Two qubits with YY coupling, and one mode with anisotropic coupling

With Pauli matrices X, Y, Z and an untruncated oscillator a, in units of a's quantum,
H = 1.5(Z₁ + Z₂) + 0.5Y₁Y₂ + a†a + [(0.6(X₁ + X₂) + 0.3i(Y₁ + Y₂))a† + h.c.].
Bound the ground energy E from below, by sums of squares and by constraints on the ground state's moments.

Bounds are rounded outwards (lower ones down, upper ones up). Gaps and percentages come from the printed numbers, unless stated otherwise.

H is real and commutes with Z₁Z₂(−1)^(a†a) and the relabelling (2 → 1, 1 → 2). A Ritz state with up to 10 quanta gives E ≤ −3.44871867, which is S ≈ 0.407 below the uncoupled level at −3.0414. Dropping the square A†A with A = 0.6(X₁ + X₂) + 0.3i(Y₁ + Y₂) + a leaves −0.9 + 1.86(Z₁ + Z₂) − 0.72X₁X₂ + 0.32Y₁Y₂, so E ≥ −4.7627, a gap of 3.2 S.

Any other squares A†A may be dropped too, if what remains acts on the qubits alone. Letting A combine a, a† and qubit operators of the same symmetry gives −3.4859, closing 97% of that gap. Further terms in A, the best pair first, with the runners-up in brackets:
X₁X₂a and X₁X₂a†: −3.4531, 99.7% closed (in their place, the pair with Z₁Z₂a would reach about −3.4566 and that with Y₁Y₂a −3.4613).

Pruned and rounded, such a certificate is H = R + Σ Qᵢⱼvᵢ†vⱼ, with Q positive semidefinite and given by its lower triangle:
v = (X₁ + X₂, i(Y₁ + Y₂), a, a†),
Q = [0.44; −0.43, 0.48; 0.26, −0.1, 0.65; 0.34, −0.4, 0, 0.35].
Expanding reproduces H's terms with oscillators, here up to adjoints and relabelling:
X₁a: 0.26 + 0.34 = 0.6
iY₁a: 0.1 − 0.4 = −0.3
a†a: 0.65 + 0.35 = 1
What remains is R = −2.19 + 0.64(Z₁ + Z₂) − 0.88X₁X₂ − 0.46Y₁Y₂, whose lowest eigenvalue gives E ≥ −3.538. This short version closes 93% of the first gap.

Allowing every A that is linear in the oscillator is the same as minimizing ⟨H⟩ over moments of degree 2 with all ⟨A†A⟩ ≥ 0, and gives −3.44891. An eigenstate also has ⟨[H, O]⟩ = 0, which that optimum violates. Of the most violated cases, these four gain most, with shares from unrounded bounds:
[H, X₁a] = −0.6 + 0.3Z₁ − 0.6X₁X₂ − 0.3iX₁Y₂ − X₁a + 3iY₁a − iZ₁Y₂a − 0.6(Z₁a² − Z₁a†a) has the mean 0.0018. Imposed alone, it closes under 1% of what is left.
[H, iY₁Z₂a] = 0.3Z₂ − 0.3iY₁X₂ + 0.6(Y₁Y₂ − Z₁Z₂) − X₂a + 3X₁Z₂a − iY₁Z₂a + 0.6i(Y₁X₂a² − Y₁X₂a†a) + 1.2(Y₁Y₂a² + Y₁Y₂a†a − Z₁Z₂a² − Z₁Z₂a†a) has the mean 0.0018. Imposed alone, it closes under 1% of what is left.
[H, X₁Z₂a] = −0.6Z₂ − 0.3(X₁X₂ − Z₁Z₂) − 0.6iX₁Y₂ − X₁Z₂a + 3iY₁Z₂a + 0.6(X₁X₂a² − X₁X₂a†a − Z₁Z₂a² + Z₁Z₂a†a) − 1.2i(X₁Y₂a² + X₁Y₂a†a) has the mean 7.2e-4. Imposed alone, it closes under 1% of what is left.
[H, iY₁a] = 0.3 − 0.6Z₁ − 0.6iY₁X₂ + 0.3Y₁Y₂ + 3X₁a − iY₁a − 1.2(Z₁a² + Z₁a†a) has the mean 7.2e-4. Imposed alone, it closes under 1% of what is left.
A ground state has ⟨O†[H, O]⟩ ≥ 0 as well, since O cannot lower its energy. One case limits the fourth moment:
O = a²: ⟨1.2(X₁a†²a + X₂a†²a) + 0.6i(Y₁a†²a + Y₂a†²a) + 2a†²a²⟩ ≤ 0.

In the table O runs over the products whose commutator fits the degree, and ⟨Oᵢ†[H, Oⱼ]⟩ is a positive matrix.
constraints | moments | lower bound | gap/S | time
degree 2: squares | 19 | −3.44891 | 4.7e-4 | 10 ms
and [H, O] | 19 | −3.448795 | 1.9e-4 | 20 ms
and O†[H, O] | 19 | −3.448795 | 1.9e-4 | 40 ms
degree 4: squares alone | 44 | −3.44891 | 4.7e-4 | 30 ms
and O†[H, O] for O = a² | 44 | −3.448755 | 8.9e-5 | 30 ms
and [H, O] | 44 | −3.448735 | 4.0e-5 | 30 ms
and O†[H, O] | 44 | −3.44871886* | 4.7e-7 | 90 ms
*Proved, but the solver was too inaccurate to tell whether these constraints give more.
Squares of degree 4 alone gain nothing, as their quartic terms cannot cancel. The solver's residuals are bounded with the ground state's ‖aᵏψ‖ ≤ 1.8ᵏ, which follows from taking those powers for O. Maximizing ⟨H⟩ under the last row's constraints gives E ≤ −3.4487185 with no trial state.

With ⟨H⟩ held below the Ritz bound, the sixth row encloses these moments of the equal mixture of ground states:
moment | first row's optimum (uncertified) | proved
⟨Z₁⟩ | −0.880 | [−0.8808, −0.8807]
⟨Y₁Y₂⟩ | −0.104 | [−0.1042, −0.1041]
⟨X₁a⟩ | −0.299 | [−0.2985, −0.2982]
⟨iY₁a⟩ | 0.160 | [0.1602, 0.1603]
⟨a²⟩ | 0.263 | [0.2617, 0.2620]
⟨a†a⟩ | 0.155 | [0.1538, 0.1541]